Onsager's bound for 32 line charges in an anisotropic harmonic trap

32 classical line charges (or point vortices) move in a plane, each of charge q = 1. A pair at distance r has the energy −qq′ ln r, and the trap gives each particle (x² + 6y²)/2. Enclose the lowest energy E₀.

Bounds are rounded outwards (lower ones down, upper ones up). Gaps come from the printed bounds.

Onsager's idea is to smear each charge over a disc of radius a. By Newton's theorem that can only lower the repulsions, and it adds the self-energy q²(1/8 − ½ ln a). The result is a charged fluid, whose energy is convex in its density, so it can't lie below the fluid's equilibrium.

The fluid. A uniform ellipse with charge Q = 32 and semi-axes X, Y has the inner field 2Q(x/X, y/Y)/(X + Y). To cancel the trap it needs X(X + Y) = 64 and Y(X + Y) = 32/3. So (X + Y)² = 224/3, X = 7.4066 and Y = 1.2344. Its energy is Q²[3/8 − ½ ln((X + Y)/2)] = 1024[3/8 − ¼ ln(56/3)] = −365.2453.

Smearing also raises a particle's trap energy by (7/8)qa². The two costs are least at a² = (2/7)q, when the disc has the fluid's density, and then total q²(3/8 − ½ ln a). So a = 0.5345, and with the unrounded a each particle costs 0.688191. Subtracting 22.0221 gives E₀ ≥ −387.268.

The best of 300 numerical descents gives −387.268 ≤ E₀ ≤ −386.974. Smearing adds 2.286 to each of its second moments Σqx², which the table compares with the fluid's.
axis | fluid's edge | farthest particle | fluid's moment | crystal's | smeared crystal's
x | 7.41 | 6.77 | 438.9 | 435.6 | 437.9
y | 1.23 | 0.82 | 12.19 | 10.07 | 12.36

Overlapping discs account for 11.0% of the gap (uncertified, from unrounded values): 42 pairs within 1.07, the closest at 0.87. The rest is the smeared crystal's energy above the fluid's. Relative to Σq² = 32, the gap is 0.92%. Other shapes, each at its best size, do no better:
smearing | lower bound | gap
hollow rings | −388.82 | 5.8%
Gaussian clouds | −387.886 | 2.9%